Ground state of a quantum graph with one independent loop and five Dirichlet ends

The wires are CE, CK, IJ of length 1; AB, AD, DF, FI, FO, IO, JO, KO of length 2; AC, EG, EH, JK, DO of length 4. On each, the Hamiltonian is −d²/dx². At an end marked O, ψ = 0. At the vertices A to K, ψ is continuous and its outgoing slopes add up to zero. Bound the lowest level λ₁.

Bounds are rounded outwards (lower ones down, upper ones up), and the tabulated energies are rounded up. Gaps come from the printed bounds.

The total length is 39, and cutting AB, CE, EG or EH would isolate a part from O, so rearrangement onto an interval with one free end gives λ₁ ≥ π²/6084 ≥ 0.00162.

The torsion function w solves −w″ = 1. Its vertex values, named after the vertices, obey Σ(own − neighbour's)/ℓ = Σℓ/2, summed over a vertex's wires, of lengths ℓ:

5A − 2B − C − 2D = 16
−A + B = 2
−A + 9C − 4E − 4K = 12
−2A + 5D − 2F = 16
−4C + 6E − G − H = 18
−D + 3F − I = 6
−E + G = 8
−E + H = 8
−F + 4I − 2J = 5
−4I + 7J − K = 14
−4C − J + 7K = 14

So (A, B, C, D, E, F, G, H, I, J, K) = (1910, 2030, 2034, 1248, 2544, 730, 3024, 3024, 582, 649, 1375)/60.

wire | ℓ | w, with x from the first end | maximum | ∫w | ∫w²
AB | 2 | 191/6 + 2x − x²/2 | 203/6 at B | 199/3 | 2201
AC | 4 | 191/6 + 151x/60 − x²/2 | 35.00 at x = 151/60 | 684/5 | 4681
AD | 2 | 191/6 − 271x/60 − x²/2 | 191/6 at A | 533/10 | 1441
CE | 1 | 339/10 + 9x − x²/2 | 212/5 at E | 1147/30 | 1468
CK | 1 | 339/10 − 629x/60 − x²/2 | 339/10 at C | 28.5 | 822
DF | 2 | 104/5 − 199x/60 − x²/2 | 104/5 at D | 1009/30 | 578
EG | 4 | 212/5 + 4x − x²/2 | 252/5 at G | 2864/15 | 9137
EH | 4 | 212/5 + 4x − x²/2 | 252/5 at H | 2864/15 | 9137
FI | 2 | 73/6 − 7x/30 − x²/2 | 73/6 at F | 338/15 | 255
IJ | 1 | 97/10 + 97x/60 − x²/2 | 10.82 at J | 10.3 | 107
JK | 4 | 649/60 + 201x/40 − x²/2 | 275/12 at K | 364/5 | 1375
DO | 4 | 104/5 − 16x/5 − x²/2 | 104/5 at D | 704/15 | 696
FO | 2 | 73/6 − 61x/12 − x²/2 | 73/6 at F | 77/6 | 107
IO | 2 | 97/10 − 77x/20 − x²/2 | 97/10 at I | 311/30 | 69
JO | 2 | 649/60 − 529x/120 − x²/2 | 10.82 at J | 11.5 | 85
KO | 2 | 275/12 − 251x/24 − x²/2 | 275/12 at K | 283/12 | 366

For a positive function, the least value of −w″/w is a lower bound (Barta), so λ₁ ≥ 1/max w ≥ 0.01984. As a trial state, w gives λ₁ ≤ ∫w/∫w² ≈ 949.5/32525, at most 0.02920.

Grounding one more vertex (ψ = 0 there) gives a lowest level of at most λ₂. The new torsion function peaks at 38.11 for A, 43.27 for B, 17.01 for C, 44 for D, 20.12 for E, 47.73 for F, 29.34 for G, 29.34 for H, 48.26 for I, 47.23 for J and 30.01 for K. With C grounded it has A = 5900/393, B = 6686/393, D = 1640/131, E = 17/2, F = 3256/393, G = 33/2, H = 33/2, I = 830/131, J = 4739/786, K = 2249/786 and peaks at B, so Barta gives λ₂ ≥ 0.0587.

With more digits, the energy of w is 949.533/32525.1 ≈ 0.029194, and its variance is 39/32525.1 − 0.029194² ≈ 0.0003468. Temple's bound is 0.029194 − 0.0003468/(0.0587 − 0.029194), so λ₁ ≥ 0.01744, no better than Barta's 0.01984. Each further step solves −v″ = w and replaces w by v. The table gives its energy and variance, and Temple's bound both with λ₂ ≥ 0.0587 and with λ₂ ≥ 0.0819, which an exact count of levels proves.

step | upper | variance | lower, with 0.0587 | with 0.0819 | smaller gap/upper | time so far
1 | 0.02920 | 0.0003468 | 0.01744 | 0.02261 | 23% | <1 ms
2 | 0.027075 | 1.10×10⁻⁵ | 0.02672 | 0.02687 | 0.76% | 2 ms
3 | 0.0269256 | 9.45×10⁻⁷ | 0.026895 | 0.026908 | 0.065% | 4 ms
4 | 0.02691068 | 9.8×10⁻⁸ | 0.0269075 | 0.0269088 | 0.0070% | 7 ms